Bose–Hubbard model on the three-leg ladder at filling 1

Each site of the infinite three-leg ladder (A sites on the middle leg, B sites on the outer two) holds any number of bosons, n = b†b. An A site (1/3 of all) has 2 middle bonds and 2 rung bonds, and a B site has 2 outer bonds and 1 rung bond.
H = −Σ_middle K_ij − ¼ Σ_outer K_ij − 2 Σ_rung K_ij + Σ u_i, with K_ij = b_i†b_j + h.c. and u = 10n(n − 1).
Bound e, the lowest energy per site at mean density ⟨n⟩ = 1.

Bounds and percentage ranges are rounded outwards (lower ends down, upper ends up). Gaps and other percentages come from the printed numbers.

Anderson's bound writes H as a sum of overlapping cluster Hamiltonians h, each at least its lowest level. A chemical potential handles the density: replacing u by v = u − 10n shifts e by −10. Each h conserves N = Σ n, so small N can be diagonalized (levels at or near the minimum are rounded down, to certified floors). For the tail of large N, h is bounded by a sum of one-site floors, since ±K_ij ≤ n_i + n_j.
A middle bond has h = −K₁₂ + (1/6)(v₁ + v₂). On |1, 1⟩, |2, 0⟩ (symmetrized) it is [−10/3, −2; −2, 0]. For N = 0…3 the lowest levels are 0, −2.667, −4.2701, −4. For whole n the floor is (5/3)n² − (13/3)n ≥ 0.7n − 3.4 on each end, so h ≥ 0.7N − 6.8, which is at least −4 from N = 4 on.
An outer bond has h = −¼K₁₂ + 0.1(v₁ + v₂). On |1, 1⟩, |2, 0⟩ (symmetrized) it is [−2, −1/2; −1/2, 0]. For N = 0…2 the lowest levels are 0, −1.25, −2.1181. For whole n the floor is n² − 2.25n ≥ 0.7n − 1.95 on each end, so h ≥ 0.7N − 3.9, which is at least −1.8 from N = 3 on.
A rung bond, from A to B, has h = −2K₁₂ + (1/3)v₁ + 0.8v₂. On |0, 2⟩, |1, 1⟩, |2, 0⟩ it is [0, −2√2, 0; −2√2, −34/3, −2√2; 0, −2√2, 0]. For N = 0…3 the lowest levels are 0, −8.74, −12.6029, −10.817. For whole n the floor is (10/3)n² − (26/3)n ≥ 8n − 20 on A and 8n² − 18n ≥ 8n − 20 on B, so h ≥ 8N − 40, which is at least −8 from N = 4 on.
So e ≥ 10 + 1/3 × (−4.2701) + 2/3 × (−2.1181) + 2/3 × (−12.6029) ≥ −1.238.

For the star of bonds around an A site, let h be 0.91u − 7.71n at the centre, plus the mean of 0.06u − 0.61n − K over its 2 middle neighbours, plus the mean of 1.2u − 10.02n − 3.24K over its 2 rung neighbours. For N = 0…8 the lowest levels are 0, −9.062, −14.801, −19.176, −19.675, −20.0293, −19.987, −19.723, −19.118, and none is below −18.256 from there to N = 13. For whole n the floor is 9.1n² − 21.05n ≥ 2.1n − 14.05 on the centre, 0.3n² − 1.105n ≥ 2.1n − 8.525 on each of 2 tips and 6n² − 12.63n ≥ 2.1n − 8.73 on each of 2 tips, so h ≥ 2.1N − 48.56, which is at least −19.16 from N = 14 on.
For the star of bonds around a B site, let h be 0.36u − 3.06n at the centre, plus the mean of 0.04u − 0.09n − 0.25K over its 2 outer neighbours, plus 0.015u + 0.08n − 0.38K for its rung neighbour. For N = 0…8 the lowest levels are 0, −3.115, −3.216, −3.278, −3.2794, −3.065, −2.758, −2.374, −1.839. For whole n the floor is 3.6n² − 7.29n ≥ 0.45n − 4.14 on the centre, 0.2n² − 0.37n ≥ 0.45n − 0.84 on each of 2 tips and 0.15n² − 0.45n ≥ 0.45n − 1.35 on one tip, so h ≥ 0.45N − 7.17, which is at least −3.12 from N = 9 on.
The stars add up to H with u replaced by u − 8.16n, so e ≥ 8.16 + 1/3 × (−20.0293) + 2/3 × (−3.2794) ≥ −0.703.

Trial states bound e from above. The best Gutzwiller product of one-site states that was found has probabilities P(0), P(1), … ≈ 0.025, 0.952, 0.023, <0.001, … with |⟨b⟩| = 0.36 on B, and 0.064, 0.868, 0.067, 0.001, <0.001, … with |⟨b⟩| = 0.59 on A. From its unrounded amplitudes, on-site energy 0.766 and hopping −0.847 give e ≤ −0.081. Products of clusters of 2 sites, holding 1/4 of the outer bonds and 1/2 of the rung bonds, give −0.267. A pair gas starts from n = 1 everywhere, with energy 0. Exciting a bond to (|2, 0⟩ + |0, 2⟩)/√2 costs Δ = 20, with matrix element τ = 2, 1/2 and 4 on middle, outer and rung bonds. Let ψ be the square root of a distribution that excites disjoint bonds with weight y² each, y = 0.085, 0.023 and 0.18. As ψ ≥ 0 and no off-diagonal element of H is positive, other hops can be dropped, and a bond that is excited with probability w adds at most w(Δ − 2τ/y). The monomer–dimer recursion gives w ≥ 0.006253, 0.0004969 and 0.03001. With 1/3, 2/3 and 2/3 bonds per site that adds at most −0.553, so e ≤ −0.553. Matrix-product states of bond dimension 2, 4, 8 and 12 give −0.347, −0.609, −0.616 and −0.617.

In the table, a cluster's bonds first have equal weights within a class, each with its share of its ends. Then each u, n and bond gets its own weight. The chemical potential is optimized for every entry. Sectors up to the listed N (lower for a row's smaller clusters) are certified one by one, on symmetric states, which hold the lowest level by Perron–Frobenius. A double star is a bond and every bond that touches it. 'With all neighbours' adds every adjacent site, and all bonds among them. An asterisk means that the tail's floor is reached, so a higher N could do better. Gaps from the reweighted bounds to −0.617 are relative to T = 1.26, the size of the hopping energy in the matrix-product state.
clusters | sites | N ≤ | states in the largest sector | e ≥ (equal) | e ≥ (reweighted) | gap | seconds
bonds | 2, 2, 2 | 24 | 25 | −1.238 | −1.201 | 46% | 0.4
4-rings | 4 | 8 | 85 | −0.849 | −0.849 | 18% | 0.06
stars | 5, 4 | 16 | 1485 | −0.784 | −0.703 | 6.8% | 3
two 4-rings on one bond | 6, 6 | 18 | 17017 | −0.748 | −0.707 | 7.1% | 13
sections 2 sites long | 6 | 12 | 1596 | −0.708 | −0.708 | 7.2% | 0.2
double stars | 8, 6, 7 | 19 | 108966 | −0.744 | −0.655* | 3.0% | 110
bonds with all neighbours | 8, 6, 7 | 15 | 43890 | −0.731 | −0.651* | 2.7% | 28

For the bonds with all neighbours, leaving the weights of n, of u or of the bonds unoptimized gives −0.689, −0.722 or −0.696. With all weights free, also making equivalent sites agree on every P(n) up to n = 4 gives −0.640. Thus −0.640 ≤ e ≤ −0.617, and the Gutzwiller bound is too high by 42% to 45% of T.

With the hopping scaled by s, using reweighted stars:
s | e ≥ | Gutzwiller e ≤ | its largest |⟨b⟩|
1/4 | −0.040 | 0.000 | 0
1/2 | −0.165 | 0.000 | 0
3/4 | −0.383 | 0.000 | 0
5/4 | −1.123 | −0.392 | 0.77
3/2 | −1.638 | −0.850 | 0.85
2 | −2.898 | −2.040 | 0.94
As e is concave in s, the true hopping energy at s = 1 is at least (−1.123 + 0.617)/0.25 = −2.024 and at most (−0.617 + 0.383)/0.25 = −0.936.